Certified correlations of the spin-½ Heisenberg bond-alternating chain with a field along z and a field along x

Each cell n ∈ ℤ has spins aₙ and bₙ of length ½ (ħ = 1), and

H = Σₙ [aₙ·bₙ + 0.75 bₙ·aₙ₊₁ − aᶻₙ − bᶻₙ − 0.5 (aˣₙ + bˣₙ)].

Bound the mean of O = aˣₙbˣₙ, averaged over n, in every ground state, and then other correlations.

Bounds are rounded outwards (lower ones down, upper ones up). Widths come from the printed bounds.

The spectrum of O runs from −0.25 to 0.25. A matrix-product state of bond dimension χ = 48 has energy at most U = −0.9624 per cell. A ground state of H is a trial state for H + tΣₙO, so if that operator's energy is at least L(t), then t⟨O⟩ ≥ L(t) − U.

For t = 2, that operator is the sum of the translates of

K = 0.5 a₁·b₁ + 0.5 a₂·b₂ + 0.75 b₁·a₂ − 0.42 aᶻ₁ − 0.58 aᶻ₂ − 0.58 bᶻ₁ − 0.42 bᶻ₂ − 0.24 aˣ₁ − 0.26 aˣ₂ − 0.26 bˣ₁ − 0.24 bˣ₂ + aˣ₁bˣ₁ + aˣ₂bˣ₂.

The lowest of the 16 levels of K is −1.3463. So ⟨O⟩ ≥ (−1.347 + 0.9624)/2 ≥ −0.193.

For t = −1, take

K = 0.5 a₁·b₁ + 0.5 a₂·b₂ + 0.75 b₁·a₂ − 0.25 aᶻ₁ − 0.75 aᶻ₂ − 0.75 bᶻ₁ − 0.25 bᶻ₂ − 0.5 aˣ₂ − 0.5 bˣ₁ − 0.5 aˣ₁bˣ₁ − 0.5 aˣ₂bˣ₂.

The lowest of the 16 levels of K is −0.9223. So ⟨O⟩ ≤ (−0.923 + 0.9624)/(−1) ≤ −0.039.

Averaged over translations, any state's density matrix on the consecutive sites a₁, b₁, a₂, b₂, a₃, b₃, a₄ (written a₁…a₄) has equal marginals on its first and last five spins. Minimizing the energy over all such matrices, at round values of t picked with hindsight from the optimization below, gives:

t | L(t) | ⟨O⟩
−2 | −0.928 | ≤ −0.017
−1 | −0.884 | ≤ −0.078
−0.5 | −0.925 | ≤ −0.074
0.5 | −1.049 | ≥ −0.174
1 | −1.132 | ≥ −0.170
2 | −1.321 | ≥ −0.180

With t optimized for each side, and shown rounded, the interval closes as follows. Each row rests on separate certificates, which are not printed. Widths are fractions of the operator's spectral range.

best cluster tried of each length, by L(0) | L(0) | best t (lower, upper) | ⟨O⟩ | width | time
a₁b₁a₂ | −1.120 | 4.9, −1.63 | −0.228 to −0.046 | 36% | 0.03 s
a₁…b₂ | −1.009 | 1.45, −1.52 | −0.189 to −0.049 | 28% | 0.03 s
a₁…a₃ | −0.994 | 1.6, −0.86 | −0.187 to −0.073 | 23% | 0.05 s
a₁…b₃ | −0.993 | 1.3, −0.88 | −0.177 to −0.078 | 20% | 0.1 s
a₁…a₄ | −0.979 | 0.79, −0.82 | −0.169 to −0.080 | 18% | 1 s

Without any U, a₁…a₄ allows −0.25 to 0.25; with U = −0.794 (χ = 1), −0.249 to 0.051; with U = −0.949 (χ = 2), −0.182 to −0.065.

The same method bounds other means. The last two columns, from the density matrix that gives L(0) and from the trial state, are uncertified.

operator | spectral range | proved on a₁…a₄ | width | at L(0) | trial state
aₙ·bₙ | 1 | −0.458 to −0.247 | 21% | −0.341 | −0.345
bₙ·aₙ₊₁ | 1 | −0.399 to −0.226 | 17% | −0.314 | −0.296
aᶻₙ | 1 | −0.014 to 0.320 | 33% | 0.166 | 0.132
bᶻₙ | 1 | −0.017 to 0.314 | 33% | 0.156 | 0.184
aˣₙ | 1 | −0.188 to 0.338 | 53% | 0.083 | 0.130
bˣₙ | 1 | −0.190 to 0.332 | 52% | 0.078 | 0.028
aˣₙbˣₙ | 0.5 | −0.169 to −0.080 | 18% | −0.124 | −0.125
aᶻₙbᶻₙ | 0.5 | −0.135 to −0.025 | 22% | −0.077 | −0.080
aʸₙbʸₙ | 0.5 | −0.179 to −0.100 | 16% | −0.140 | −0.140

The signs of ⟨aᶻₙ⟩, ⟨bᶻₙ⟩, ⟨aˣₙ⟩ and ⟨bˣₙ⟩ stay open.